Two equal rooms joined by one door

The hard box 0 < x < 18, 0 < y < 6 has a thin hard wall at x = 9, open for 2 < y < 3. Bound the lowest levels of the continuum −∇².

Bounds, including those on the lowest level's shift, are rounded outwards (lower ones down, upper ones up). Gaps and the shift come from the printed numbers.

Without the wall, the first levels are 5π²/162 = 0.3046 and 13π²/324 = 0.3960026. With the door shut, the first is 13π²/324 = 0.3960026. At energy E, the mode sin qy with q = mπ/6 has κ = √(q² − E), and with unit value at the wall and zero at both ends, its slope drops there by D = 2κ coth 9κ.

Weinstein's method lowers the levels by relaxing ψ = 0 on the wall to the single condition ∫gψ dy = 0. Take g = 2 on (0, 1.75), 10 on (1.75, 2), 12 on (3, 3.25) and 3 on (3.25, 6), so that G = ∫g sin qy dy = [2 + 8 cos(7q/4) − 10 cos(2q) + 12 cos(3q) − 9 cos(13q/4) − 3 cos(6q)]/q. At E = 0.39:

m | κ | D | G | G²/D ≤
1 | 0.340359i | −8.669 | 11.545 | −15.37
2 | 0.8406 | 1.681 | −1.315 | 1.03
3 | 1.4413 | 2.883 | 2.651 | 2.44
4 | 1.999 | 3.998 | 0.610 | 0.10
5 | 2.5424 | 5.085 | 1.694 | 0.57
6 | 3.079 | 6.158 | −3.495 | 1.99
7 | 3.6116 | 7.223 | 0.216 | 0.01
8 | 4.142 | 8.284 | 3.700 | 1.66
9 | 4.671 | 9.342 | 4.298 | 1.98
10 | 5.199 | 10.40 | −2.559 | 0.63

The later terms add at most 3.57, for a total of at most −1.39. A negative total means that the constraint removes the one level below E, so λ₁ ≥ 0.39. From above, let ψ solve −∇²ψ = Eψ in each room. Across the door it is piecewise linear, with 0 at the ends and 1 at 2.5. Its transform is F = [−2 sin(2q) + 4 sin(5q/2) − 2 sin(3q)]/q². At E = 0.394:

m | κ | D | F | F²D ≤
1 | 0.3461854i | −26.702 | 0.4802 | −6.157
2 | 0.8382 | 1.676 | 0.2443 | 0.101
3 | 1.440 | 2.880 | −0.3357 | 0.325
4 | 1.998 | 3.996 | −0.395 | 0.624
5 | 2.5416 | 5.083 | 0.112 | 0.064
6 | 3.078 | 6.156 | 0.4053 | 1.012
7 | 3.611 | 7.222 | 0.097 | 0.068
8 | 4.1415 | 8.283 | −0.2961 | 0.727
9 | 4.6704 | 9.341 | −0.2174 | 0.442
10 | 5.198 | 10.40 | 0.136 | 0.193

The later terms add at most 1.399, for a total of at most −1.202. This has the sign of ∫|∇ψ|² − Eψ², so λ₁ ≤ 0.394. With several functions of each kind the sums become matrices, whose negative eigenvalues count the levels. The first row below starts afresh, with a constant g on each piece of wall and a single hat function in each door, and later rows subdivide these, most finely near the wall's tips. Levels that the first row already fixes to within 0.05% are left out.

functions g, ψ | λ₁ | λ₃ | λ₅ | λ₁'s gap/shift | time
2, 1 | 0.3851 to 0.3936 | 0.715 to 0.752 | 1.205 to 1.218 | 245% | 0.1 s
8, 3 | 0.3919 to 0.3930 | 0.7449 to 0.7492 | 1.216 to 1.218 | 32% | 0.2 s
15, 7 | 0.39239 to 0.39264 | 0.7467 to 0.7478 | 1.217 to 1.218 | 7.2% | 0.2 s
30, 17 | 0.392516 to 0.392537 | 0.7471 to 0.7473 | 1.217 to 1.218 | 0.61% | 0.3 s

The shift of λ₁ from the shut room is 0.003465 to 0.003487, and the table divides by the first. This shift is also the splitting from the lowest odd state, since that ignores the door.